Bottom of the lowest band, from local energies, in a square lattice with plane group p4mm

A particle in the infinite continuum has H = −∇² + V, where

V = −0.6 C₁ − 0.6 C₂ − 0.3 C₃
C₁ = cos x + cos y
C₂ = cos x cos y
C₃ = cos 2x cos y + cos x cos 2y

Lengths are in units of a/2π and energies of (2πħ/a)²/2m, for a square of side a. Reciprocal vectors G = (h, j) have integer entries, and |G|² = h² + j². Bound the least energy E₀, which is measured from V's mean.

Bounds are rounded outwards (lower ones down, upper ones up). Percentages come from the printed numbers.

Term by term, V ≥ v = −(0.6×2 + 0.6×1 + 0.3×2) = −2.4. To improve on E₀ ≥ −2.4, write H = (∇ + ∇S)†·(∇ + ∇S) + ε, with S real and periodic. Here ε = V + ∇²S − |∇S|² is the local energy of exp(−S). The first term is nonnegative and annihilates exp(−S), so min ε ≤ E₀ ≤ max ε (Barta).

Build S from C₁, C₂ and C₃. Each symmetrized wave C below has −∇²C = tC, so its coefficient in ∇Cᵢ·∇Cⱼ is that in CᵢCⱼ times (tᵢ + tⱼ − t)/2.

wave | t | size at most
C₁ | 1 | 2
C₂ | 2 | 1
C₃ | 5 | 2
C₄ = cos 2x + cos 2y | 4 | 2
C₅ = cos 2x cos 2y | 8 | 1
C₆ = cos 3x + cos 3y | 9 | 2
C₇ = cos 3x cos y + cos x cos 3y | 10 | 2
C₈ = cos 3x cos 2y + cos 2x cos 3y | 13 | 2
C₉ = cos 4x + cos 4y | 16 | 2
C₁₀ = cos 3x cos 3y | 18 | 1
C₁₁ = cos 4x cos 2y + cos 2x cos 4y | 20 | 2

C₁² = 1 + 2 C₂ + (1/2) C₄, so |∇C₁|² = 1 − (1/2) C₄
C₁C₂ = (1/2) C₁ + (1/2) C₃, so ∇C₁·∇C₂ = (1/2) C₁ − (1/2) C₃
C₁C₃ = C₂ + (1/2) C₄ + C₅ + (1/2) C₇, so ∇C₁·∇C₃ = 2 C₂ + (1/2) C₄ − C₅ − C₇
C₂² = 1/4 + (1/4) C₄ + (1/4) C₅, so |∇C₂|² = 1/2 − (1/2) C₅
C₂C₃ = (1/4) C₁ + (1/4) C₃ + (1/4) C₆ + (1/4) C₈, so ∇C₂·∇C₃ = (3/4) C₁ + (1/4) C₃ − (1/4) C₆ − (3/4) C₈
C₃² = 1/2 + (1/2) C₂ + (1/4) C₄ + (1/2) C₇ + (1/4) C₉ + (1/2) C₁₀ + (1/4) C₁₁, so |∇C₃|² = 5/2 + 2 C₂ + (3/4) C₄ − (3/4) C₉ − 2 C₁₀ − (5/4) C₁₁

For S = s₁C₁ + s₂C₂ + s₃C₃, ε has mean −s₁² − 0.5 s₂² − 2.5 s₃², and its terms include C₁ times −0.6 − s₁ − s₁s₂ − 1.5 s₂s₃, C₂ times −0.6 − 2 s₂ − 4 s₁s₃ − 2 s₃² and C₃ times −0.3 − 5 s₃ + s₁s₂ − 0.5 s₂s₃.

The coefficients −0.6, −0.3 and −0.06 would make ∇²S cancel V. Tuned for a term-by-term estimate, S = −0.37 C₁ − 0.33 C₂ − 0.037 C₃ gives
ε = −0.1947725 − 0.370415 C₁ + 0.002502 C₂ + 0.000995 C₃ + 0.05373325 C₄ + 0.08183 C₅ + 0.006105 C₆ + 0.02738 C₇ + 0.018315 C₈ + 0.00102675 C₉ + 0.002738 C₁₀ + 0.00171125 C₁₁.
The waves add up to at most 1.0465 in size, so E₀ ≥ −1.242.

Tuned for the true minimum, S = −0.51 C₁ − 0.44 C₂ + 0.012 C₃ gives
ε = −0.35726 − 0.30648 C₁ + 0.304192 C₂ − 0.13296 C₃ + 0.136062 C₄ + 0.08456 C₅ − 0.00264 C₆ − 0.01224 C₇ − 0.00792 C₈ + 0.000108 C₉ + 0.000288 C₁₀ + 0.00018 C₁₁.
At (0, 0), ε ≈ −0.620, and subdivision proves −0.627 ≤ ε ≤ 1.19 everywhere.

Since min ε is concave in S, it can be maximized numerically, and then proved by subdivision. The listed waves join S in order of their terms' sizes in the last ε above. The shortfall is measured from the upper end of −0.58621626 ≤ E₀ ≤ −0.58621625, which Ritz's method and a Schur complement give in 506 fully symmetric functions (the ground state is positive, so it has that symmetry).

waves in S | rounded coefficients of C₁, C₂, C₃ | E₀ ≥ | relative shortfall | time
C₁, C₂ and C₃ | −0.51, −0.45, 0.013 | −0.625 | 6.6% | 31 ms
+ C₄, C₅ | −0.66, −0.26, −0.030 | −0.614 | 4.7% | 24 ms
+ C₆, C₇, C₈ | −0.70, −0.27, −0.026 | −0.597 | 1.8% | 56 ms
+ C₉, C₁₀, C₁₁ | −0.72, −0.29, −0.018 | −0.5901 | 0.66% | 0.1 s
+ 11 more from the previous row's ε | −0.73, −0.29, −0.017 | −0.58634 | 0.021% | 0.3 s
+ 22 more from the previous row's ε | −0.73, −0.29, −0.017 | −0.5862173 | 0.00018% | 2.3 s

Second-order perturbation theory gives −0.6²×1/1 − 0.6²×(1/4)/2 − 0.3²×(1/2)/5 ≈ −0.4140, which is provably too high, by about 29% of |E₀|.

Scale V by λ, and compare the first row's bound and relative shortfall with those of the Schur complement on the 5 functions of least t, which lowers λV among the rest to a floor proved afresh for each λ. Barta's bounds use the unrounded coefficients.

λ | E₀ at most | floor of λV | rounded coefficients in S | Barta | Schur
0.25 | −0.0301521 | −0.6 | −0.15, −0.088, −0.010 | −0.0404 (34%) | −0.0301533 (0.0040%)
1 | −0.58621625 | −2.4 | −0.51, −0.45, 0.013 | −0.625 (6.6%) | −0.5878 (0.27%)
4 | −5.409 | −9.6 | −1.3, −1.1, 0.06 | −5.437 (0.52%) | −5.81 (7.4%)
16 | −29.547 | −38.4 | −2.7, −2.5, 0.15 | −29.561 (0.047%) | −37.5 (27%)

Barta's bound is the higher only at λ = 4 and 16.